Sum-rule bounds on the polarizability of nitrate

Nitrate, NO₃⁻, is trigonal planar, in the yz plane with one bond along z. It has N–O = 1.25 Å. Ĥ is the Coulomb Hamiltonian of 10 electrons (22 more are frozen) in 10 orbitals: 4e′⁴ 1e″⁴ 1a₂′² of Hartree–Fock (RHF) in aug-cc-pVDZ, and the 5 virtual combinations spanning their coupled response to an electric field along z. Its rounded integrals define a finite-basis problem, not the continuum one. Energies are in Eh, with totals counted from E(RHF) = −278.975 Eh. The Fock levels are 4e′ −0.296 (99% on O), 1e″ −0.243 (100% on O), 1a₂′ −0.227 (100% on O), v₁ 0.351, v₂ 0.463, v₃ 0.563, v₄ 0.816 and v₅ 1.009. Percentages are uncertified weights of orbitals on sets of like atoms and, below, of vectors in excitations i → a of the RHF determinant (only the largest are listed).

ψ is the lowest of 4956 ¹A₁ states (in C₂v). An excited state n, at ω above it, has strength s = |⟨n|Z|ψ⟩|², where Z sums the electrons' coordinates. Bound α_zz = 2Σs/ω in atomic units, from the sums m_k = Σsωᵏ, which are expectation values in ψ, and a sharp floor under ω. Bounds are rounded outwards. Widths are taken from the printed bounds; other table entries, intermediate steps and diagnostics use unrounded values.

Z takes ψ into 4955 excited ¹A₁ states, as 39% 1e″ → v₁, 23% 4e′ → v₂ and 13% 1a₂′ → v₄. The lowest (88% 1e″ → v₁) has ω ≥ Δ = 0.320. Both ψ and Δ come from an untimed diagonalization, and are then verified. The sums are m₀ = 6.44296, m₁ = 3.55511, m₂ = 2.31842 and m₃ = 1.76290. Putting every ω at Δ gives Unsöld's α_zz ≤ 2m₀/Δ = 12.886/0.320 ≈ 40.3. The mean is a₁ = m₁/m₀ = 0.55178, so by convexity α_zz ≥ 12.886/0.55178 ≈ 23.3. With the variance b₁² = m₂/m₀ − a₁² ≈ 0.05537, the worst case is a 2×2 matrix with elements a₁, b₁ and a* that has one level at Δ. That needs a* = 0.320 + 0.05537/(0.55178 − 0.320) ≈ 0.5589, so α_zz ≤ 12.886/(0.55178 − 0.05537/0.5589) ≈ 28.5. From m₃ the true element is a₂ ≈ 0.8038, and 12.886/(0.55178 − 0.05537/0.8038) ≈ 26.68 is a lower bound again. In general the sums through m_2k fix k Lanczos steps, and α_zz = 2m₀/(a₁ − b₁²/(a₂ − b₂²/…)). As the derivatives of 1/ω alternate in sign, this is too low when cut off after a_k (Gauss), and too high when closed by the a* that puts a pole at Δ (Radau):
k | a_k | b_k | a* | α_zz ≥ | ≤ | width/middle
1 | 0.5518 | 0.2353 | 0.5589 | 23.3 | 28.5 | 20%
2 | 0.8038 | 0.3266 | 0.7554 | 26.68 | 27.53 | 3.1%
3 | 1.198 | 0.6045 | 1.146 | 27.16 | 27.38 | 0.81%
4 | 1.705 | 0.8370 | 1.573 | 27.291 | 27.353 | 0.23%
5 | 2.235 | 0.9954 | 1.817 | 27.329 | 27.347 | 0.066%
6 | 2.580 | 1.077 | 1.839 | 27.3397 | 27.3448 | 0.019%

The 6 steps take 180 ms. At k = 2, Gauss puts the rounded strengths 4.742 at 0.411 and 1.701 at 0.945, and Radau 2.561 at 0.320, 3.346 at 0.632 and 0.536 at 1.159. The uncertified spectrum's main lines are 2.16 at 0.321 (88% 1e″ → v₁), 1.88 at 0.492 (80% 4e′ → v₂) and 0.503 at 0.585 (87% 4e′ → v₃). Radau's pole at Δ gives 58% of its bound, and the real level 49% of α_zz. The upper side has 21% of the unrounded slack. The oscillator strengths sum to 2m₁ = 7.11, against 10 active electrons.

For comparison, coupled Hartree–Fock with all electrons and all of aug-cc-pVDZ gives α_zz = 31.1 (uncertified). At a frequency ν < 0.320, 2/ω becomes 1/(ω − ν) + 1/(ω + ν). At k = 6, the ν² coefficient of α_zz lies in [173.51, 174.23], and α_zz(ν) in:
ν | k = 1 | k = 2 | k = 6
0.096 | [24.0, 30.7] | [28.0, 29.4] | [29.068, 29.083]
0.19 | [26.4, 40.1] | [33.1, 37.4] | [36.30, 36.44]
0.29 | [32.2, 123.7] | [49.9, 104.0] | [85.5, 93.9]